Three-index conditions on a few orbitals: quintet FeH₂ with H1–Fe–H2 at 120°, (8e, 7o)

The model geometry, chosen for the quintet, is C2v, with these bond lengths in Å: each Fe–H 1.63. Angle: H1–Fe–H2 146°. From there the angle H1–Fe–H2 is set to 120°. H is the Coulomb Hamiltonian of 8 electrons in the 7 natural orbitals of a ⁵A₁ CASSCF/cc-pVDZ solution, with 10 inner orbitals (6 a₁, 2 b₁, 2 b₂) kept full. This finite model is defined by its integrals in double precision, and its lower bounds say nothing about the continuum.

Orbitals (C2v labels; main atomic weights):
1 (a₁): σ(Fe–H); H 1s 71%, Fe 4s 23%
2 (b₂): σ(Fe–H); H 1s 87%
3 (b₂), 4 (a₂), 5 (b₁), 6 (a₁): Fe 3d
7 (a₁): σ*(Fe–H); Fe 4s 65%, H 1s 26%

The determinant Φ with occupations |2211110⟩ and unpaired spins up lies at −1263.5538 hartree. E is H's lowest quintet eigenvalue, in millihartree (mEh) from there, and −E will be called the correlation energy. On which orbitals must T1 and T2′ be imposed to mend the DQG lower bound?

Energy bounds are rounded outwards (lower ones down, upper ones up). The gaps and percentages that follow come from the printed numbers, and are rounded up where marked ≤.

⟨H⟩ is linear in the one- and two-electron density matrices (the moments), so its minimum under conditions that every state obeys is a lower bound, here certified in interval arithmetic. The minimizing moments are called the optimum. With annihilators a, occupations n = a†a and their total N, ⟨B†B⟩ ≥ 0 for any linear combination B of monomials aa (D), a†a† (Q) or a†a (G). For aaa (T1) or a†aa (T2), the three-electron terms cancel in ⟨B†B + BB†⟩ ≥ 0. T2′ is ⟨B†B + CC†⟩ ≥ 0, where C is of type a†aa and B adds single annihilators to it. With S_z = S = 2, the sum rules are ⟨X(N↑ − 6)⟩ = ⟨X(N↓ − 2)⟩ = ⟨XS₊⟩ = 0 for X = 1 or a†a.

Full CI (37 ⁵A₁ functions) gives a state Ψ with the leading weights |2211110⟩ 0.988, |2011112⟩ 0.0053, |1211111⟩ 0.0030, |0211112⟩ 0.0024, |1121111⟩ 0.00063, |2121101⟩ 0.00056 and occupations 1.991, 1.988, 1.001, 1.000, 1.000, 1.000, 0.020. Ψ proves E ≤ −11.6899 and is numerically exact, so a lower bound's gap to that is its own slack. DQG gives E ≥ −11.7751 in 0.2 s, a gap of 0.0852 mEh, or 0.73% of the correlation energy.

Restricted to k orbitals, T1 and T2′ are matrices with one row for each operator, or C(2k,3) + 2k C(2k,2) + 2k rows. The DQG optimum, with (uncertified) occupations 1.991, 1.987, 1.001, 1.000, 1.000, 1.000, 0.021, violates them by over 10⁻⁵ on 6 of the 21 pairs, 24 of the 35 triples and 33 of the 35 quadruples of orbitals. An eigenvalue is the least value of a condition's mean square over B with coefficients of norm 1. Each line below adds the conditions on one of the most violated sets to DQG, or on all sets of a size at once, as separate matrices.
orbitals | rows | lowest eigenvalue | E ≥ | DQG gap closed
{3,6} | 32 | −0.00022 | −11.7653 | 12%
{2,6} | 32 | −0.00015 | −11.7729 | 2.6%
{2,3,6} | 116 | −0.00027 | −11.7624 | 15%
{1,3,6} | 116 | −0.00023 | −11.7647 | 12%
{3,6,7} | 116 | −0.00022 | −11.7653 | 12%
{1,2,3,6} | 288 | −0.00041 | −11.7383 | 43%
{2,3,6,7} | 288 | −0.00036 | −11.7399 | 41%
{1,2,6,7} | 288 | −0.00034 | −11.7328 | 50%
{1,3,6,7} | 288 | −0.00031 | −11.7527 | 26%
all pairs | 672 | – | −11.7619 | 15%
all triples | 4060 | – | −11.7415 | 39%

Now grow the best of those quadruples, 1, 2 [σ(Fe–H)], 6 [Fe 3d] and 7 [σ*(Fe–H)], by adding each time the orbital that exposes the lowest eigenvalue. The DQG optimum violates T1 on the set. Take B₁ = a₂↓a₁↓a₁↑ and B₂ = a₇↓a₇↑a₂↓ (braces are anticommutators).
rounded mean of | Ψ | DQG
{B₁†, B₁} = n₁↑n₁↓n₂↓ + (1−n₁↑)(1−n₁↓)(1−n₂↓) = 1 − n₁↑ − n₁↓ − n₂↓ + n₁↑n₁↓ + n₁↑n₂↓ + n₁↓n₂↓ | 0.98763 | 0.98726
{B₂†, B₂} = n₂↓n₇↑n₇↓ + (1−n₂↓)(1−n₇↑)(1−n₇↓) | 0.00246 | 0.00234
{B₁†, B₂} = [n₂↓ + (1−n₂↓)]a†₁↑a†₁↓a₇↓a₇↑ = a†₁↑a†₁↓a₇↓a₇↑ | −0.04860 | −0.04871
In the last column the cross term's size exceeds the Cauchy–Schwarz limit √(0.98726×0.00234) = 0.04806. For B = B₁ + 19B₂, ⟨B†B + BB†⟩ = 0.98726 + 361×0.00234 − 38×0.04871 = −0.01898, against 0.02889 in Ψ.
The DQG optimum violates T2′ on the set. Take B₁ = a†₆↓a₂↓a₁↓ and B₂ = a†₆↑a₇↑a₂↓.
rounded mean of | Ψ | DQG
{B₁†, B₁} = n₁↓n₂↓(1−n₆↓) + (1−n₁↓)(1−n₂↓)n₆↓ = n₆↓ + n₁↓n₂↓ − n₁↓n₆↓ − n₂↓n₆↓ | 0.98862 | 0.98847
{B₂†, B₂} = n₂↓(1−n₆↑)n₇↑ + (1−n₂↓)n₆↑(1−n₇↑) | 0.00090 | 0.00069
{B₁†, B₂} = −[n₂↓ + (1−n₂↓)]a†₁↓a†₆↑a₇↑a₆↓ = −a†₁↓a†₆↑a₇↑a₆↓ | −0.02820 | −0.03027
In the last column the cross term's size exceeds the Cauchy–Schwarz limit √(0.98847×0.00069) = 0.02612. For B = B₁ + 25B₂, ⟨B†B + BB†⟩ = 0.98847 + 625×0.00069 − 50×0.03027 = −0.09378, against 0.14112 in Ψ. With 288 rows on {1,2,6,7} (0.6 s), E ≥ −11.7328: 50% of the DQG gap is closed.

Adding orbital 3, 4 or 5 would expose an eigenvalue of −0.00027, −0.00006 or −0.00006, so 3 [Fe 3d] is next. The previous optimum violates T1 on the enlarged set. Take B₁ = a₇↓a₇↑a₃↓, B₂ = a₇↓a₃↑a₁↓ and B₃ = a₇↓a₂↑a₁↓.
rounded mean of | Ψ | optimum
{B₁†, B₁} = n₃↓n₇↑n₇↓ + (1−n₃↓)(1−n₇↑)(1−n₇↓) = 1 − n₃↓ − n₇↑ − n₇↓ + n₃↓n₇↑ + n₃↓n₇↓ + n₇↑n₇↓ | 0.98763 | 0.98760
{B₂†, B₂} = n₁↓n₃↑n₇↓ + (1−n₁↓)(1−n₃↑)(1−n₇↓) | 0.00542 | 0.00529
{B₃†, B₃} = n₁↓n₂↑n₇↓ + (1−n₁↓)(1−n₂↑)(1−n₇↓) | 0.00054 | 0.00041
{B₁†, B₂} = [n₇↓ + (1−n₇↓)]a†₃↓a†₇↑a₃↑a₁↓ = a†₃↓a†₇↑a₃↑a₁↓ | 0.00868 | 0.00816
{B₁†, B₃} = [n₇↓ + (1−n₇↓)]a†₃↓a†₇↑a₂↑a₁↓ = a†₃↓a†₇↑a₂↑a₁↓ | 0.01480 | 0.01514
{B₂†, B₃} = [n₁↓n₇↓ − (1−n₁↓)(1−n₇↓)]a†₃↑a₂↑ = −(1 − n₁↓ − n₇↓)a†₃↑a₂↑ | 0.00143 | 0.00143
For B = B₁ + 12B₂ − 48B₃, the last column gives ⟨B†B + BB†⟩ = 0.98760 + 144×0.00529 + 2304×0.00041 + 24×0.00816 − 96×0.01514 − 1152×0.00143 = −0.21096, against 0.15243 in Ψ. With 580 rows on {1,2,3,6,7} (0.8 s), E ≥ −11.6902: 99.6% of the DQG gap is closed.

Orbital 5 exposes no eigenvalue below −10⁻⁵. With 1,024 rows on {1,2,3,5,6,7} (1.3 s), E ≥ −11.6901: 99.8% of the DQG gap is closed.

Orbital 4 exposes no eigenvalue below −10⁻⁵. With 1,652 rows on {1,2,3,4,5,6,7} (2.2 s), E ≥ −11.6901: 99.8% of the DQG gap is closed, and 0.0002 mEh (≤ 0.0018% of the correlation energy) is left.

Leaving one orbital out loses part of the full gain, from DQG to T1 and T2′ on all orbitals:
orbital | occupation in Ψ | E ≥ | share of the full gain lost
1 [σ(Fe–H)] | 1.991 | −11.7162 | 31%
2 [σ(Fe–H)] | 1.988 | −11.7190 | 34%
3 [Fe 3d] | 1.001 | −11.7159 | 30%
4 [Fe 3d] | 1.000 | −11.6901 | 0%
5 [Fe 3d] | 1.000 | −11.6901 | 0%
6 [Fe 3d] | 1.000 | −11.7150 | 29%
7 [σ*(Fe–H)] | 0.020 | −11.7207 | 36%

So 5 of the 7 orbitals, with 35% of the rows, bring 99.9% of what all 7 gain.